A strict-correlation bound on the ground state of three electrons hopping on 7 sites of a square lattice

A finite lattice model has three spin-polarized electrons, at most one per site. The sites are A (1,0), B (1,1), C (2,1), D (0,2), E (1,2), F (2,2), G (3,2):

    A
    B C
  D E F G

The Coulomb pair energy 36/r is rounded to w = 36, 25, 18, 16, 13, 12 at squared distances r² = 1, 2, 4, 5, 8, 9. A neutralizing background, −(3/7)Σ_j w_ij, gives the rounded site energies v = A −53, B −75, C −70, D −53, E −72, F −72, G −51. With n_i counting the particles on site i, the Hamiltonian is Ĥ = T + Σ v_i n_i + W, where W is the total repulsion and T hops with amplitude −t = −5 along the bonds AB, BC, BE, CF, DE, EF, FG. E₀ is its lowest eigenvalue.

Bounds are rounded outwards (lower ones down, upper ones up). Gaps come from the printed numbers.

The pair energies are
   B  C  D  E  F  G
A 36 25 16 18 16 13
B    36 25 36 25 16
C       16 25 36 25
D          36 18 12
E             36 18
F                36

Upper bounds. Without hopping, the best configuration (list of occupied sites) is BDF, with repulsion 25 + 25 + 18 = 68 and site energy −200, so E₀ ≤ −132. A trial vector from diagonalizing 35 states gives E₀ ≤ −145.46, with ⟨n⟩ = A 0.32, B 0.59, C 0.19, D 0.60, E 0.40, F 0.62, G 0.29 (rounding makes them total 3.01). Gaps are relative to the 13.46 that hopping gains.

Lower bounds. For any potential u, Ĥ = (T + Σ (v_i + u_i) n_i) + (W − Σ u_i n_i). The first part describes free fermions, and is at least the sum of its lowest filled levels, which are rounded down here. The second is classical, and is at least its minimum over the 35 configurations.
1. Take u = 0. The filled levels sum to −83.19 − 74.56 − 71.73 = −229.48. The classical minimum is 41, at ADG. So E₀ ≥ −188.48 (gap 320%).
2. Take u = −v, which leaves bare hopping. The filled levels sum to −11.68 − 5.00 − 3.71 = −20.39. The classical minimum is 68 − 200 = −132, at BDF. So E₀ ≥ −152.39 (gap 51%).
3. Take the mean field of the trial occupations, Σ_{j≠i} w_ij ⟨n_j⟩, rounded and shifted: u = (4, 16, 26, 0, 29, 10, 3). The filled levels sum to −66.78 − 62.03 − 54.66 = −183.47. The classical minimum is 68 − 59 = 9, at ACE. So E₀ ≥ −174.47 (gap 216%).
4. Maximize over u, which is Kohn–Sham theory with the strictly correlated functional, and round: u = (0, 21, 19, 1, 22, 19, 0). The filled levels sum to −63.85 − 57.84 − 55.15 = −176.84. The classical minimum is 68 − 41 = 27, at ACE (tied with AEG, BDF, BEG and CEG). So E₀ ≥ −149.84 (gap 33%).

Before u is rounded, mixtures of the free ground states and of the classical minima share one density, A 0.35, B 0.57, C 0.26, D 0.57, E 0.43, F 0.57, G 0.25 (uncertified). The determinant of the filled levels is itself a trial state, with energy at most −143.9. The gap of 4.38 has two sources: the trial vector lies 1.04 above step 4's sum of levels and 3.34 above its classical minimum. Eight of the vector's likeliest configurations are
configuration | repulsion W | Σu | W − Σu above its minimum | probability
BDF | 25 + 25 + 18 = 68 | 41 | 0 | 0.270
ADF | 16 + 16 + 18 = 50 | 20 | 3 | 0.106
BDG | 25 + 16 + 12 = 53 | 22 | 4 | 0.086
AEF | 18 + 16 + 36 = 70 | 41 | 2 | 0.085
BEG | 36 + 16 + 18 = 70 | 43 | 0 | 0.085
BEF | 36 + 25 + 36 = 97 | 62 | 8 | 0.083
AEG | 18 + 13 + 18 = 49 | 22 | 0 | 0.048
CDF | 16 + 36 + 18 = 70 | 39 | 4 | 0.036

Changing the hopping, with u optimized anew and each gap relative to that hopping's gain:
t | E₀ ≥, with u = 0 | E₀ ≥, best u | E₀ ≤ | gap
1 | −178.9 | −134.26 | −132.80 | 183%
2 | −180.8 | −137.91 | −135.03 | 95%
5 | −188.5 | −149.84 | −145.46 | 33%
8 | −197.7 | −161.95 | −157.13 | 19%
20 | −240.8 | −210.77 | −205.35 | 7.4%
80 | −480.8 | −455.30 | −449.50 | 1.8%